Γ₈⊗(e + t₂) Jahn–Teller model: lowest level of a sector

An electronic quartet is coupled to five degenerate vibrations aᵢ through Hermitian 4×4 matrices with ΓᵢΓₖ + ΓₖΓᵢ = 2δᵢₖ. Their number of quanta, N = Σaᵢ†aᵢ, has no cut-off, and in units of one quantum
H = N + ΣᵢΓᵢ(aᵢ + aᵢ†).
Enclose the lowest energy E among the states that H connects to a state of one quantum that ΣΓᵢaᵢ annihilates.

Bounds are rounded outwards (lower ones down, upper ones up). Gaps, misses and percentage errors come from the printed numbers.

With A = ΣΓᵢaᵢ, anticommutation gives AA† + A†A = 2N + 5. So repeated A† generates a chain from N = 1, along which A†A takes the values 0, 7, 2, 9, 4, …. In this chain d(n) = ⟨n|H|n⟩ and β(n) = ⟨n−1|H|n⟩², counting sites from 0.
d(2j) = 2j + 1, β(2j) = 2j.
d(2j+1) = 2j + 2, β(2j+1) = 2j+7.
Thus d = 1, 2, 3, 4, 5, 6, 7, 8, … and β = 0, 7, 2, 9, 4, 11, 6, 13, ….

For any weight q > 0, a link can lower the energy by at most qψ(n)² + (β/q)ψ(n−1)², by a completed square. So H ≥ diag R, with R(n) = d(n) − q(n) − β(n+1)/q(n+1) and q(0) = 0. The weights q(2j) = 2j and q(2j+1) = 0.4(2j+7) give
R(2j) = 2j + 1 − 2j − 2.5 = −1.5,
R(2j+1) = 2j + 2 − 0.4(2j+7) − 1 = 1.2j − 1.8.
So R = −1.5, −1.8, −1.5, −0.6, −1.5, … and E ≥ R(1) = −1.8.

Now keep sites 0 to 7 exact. For the tail, q(2j) = 0.5(2j) and q(2j+1) = 0.5(2j+7) give
R(2j) = 2j + 1 − 0.5(2j) − 2 = j − 1,
R(2j+1) = 2j + 2 − 0.5(2j+7) − 2 = j − 3.5.
Beyond site 7, R(n) ≥ R(9) = 0.5 ≥ x = −1.531, so there the pivots of H − x, eliminated inwards by p(n) = d(n) − x − β(n+1)/p(n+1), are at least q(n). From q(8) = 4, rounding down:
p(7): 9.531 − 8/4 → 7.531
p(6): 8.531 − 13/7.531 → 6.804
p(5): 7.531 − 6/6.804 → 6.649
p(4): 6.531 − 11/6.649 → 4.876
p(3): 5.531 − 4/4.876 → 4.71
p(2): 4.531 − 9/4.71 → 2.62
p(1): 3.531 − 2/2.62 → 2.767
p(0): 2.531 − 7/2.767 → 0.001
All are positive, so E ≥ −1.531. The state ψ = (50, −48, 26, −16, 7, −3, 1) has Σψ² = 5795 and Σdψ² = 2500 + 4608 + 2028 + 1024 + 245 + 54 + 7 = 10466, and the links subtract 2(2400√7 + 1248√2 + 416√9 + 112√4 + 21√11 + 3√6) ≥ 19327.4, so ⟨H⟩ ≤ (10466 − 19327.4)/5795 ≤ −1.529.

The coupling lowers the level by S = d(0) − E ≈ 2.53. Each row is a separate certificate, whose pivots keep more digits than the worked ones.
last site kept | lower (pivots) | upper (chain cut there) | gap/S | time
1 | −2.50 (tail) | −1.19 | 0.52 | 2 ms
2 | −2.50 (tail) | −1.38 | 0.44 | 3 ms
4 | −1.534 | −1.520 | 0.0055 | 2 ms
6 | −1.53026 | −1.52984 | 1.7e-4 | 3 ms
8 | −1.5301263 | −1.5301190 | 2.9e-6 | 4 ms
10 | −1.530123761 | −1.530123682 | 3.1e-8 | 4 ms
(tail): set by the least R further out.

The bound −1.8 misses by 11% of S, of which 84% is ⟨R⟩ − R(1) and 16% the dropped squares. Uncertified, ⟨N⟩ ≈ 1.81.

Second-order perturbation theory about site 0 gives 1 − 7/1 ≈ −6.000, which is too low by 177% of S. Fourth order adds (7/1²)(7/1 − 2/2) ≈ 42.000, and the sum, 36.000, is too high by 1483% of S.

With the couplings scaled by λ, new round weights, and the miss and S taken from each row's upper bound:
λ | bound from the least R | E | its miss/S
0.25 | 0.537 | [0.659, 0.660] | 36%
0.5 | 0.0000 | [0.0146, 0.0147] | 1.5%
1.5 | −3.750 | [−3.328, −3.327] | 9.8%
2 | −6.375 | [−5.419, −5.418] | 15%
3 | −12.25 | [−10.74, −10.73] | 13%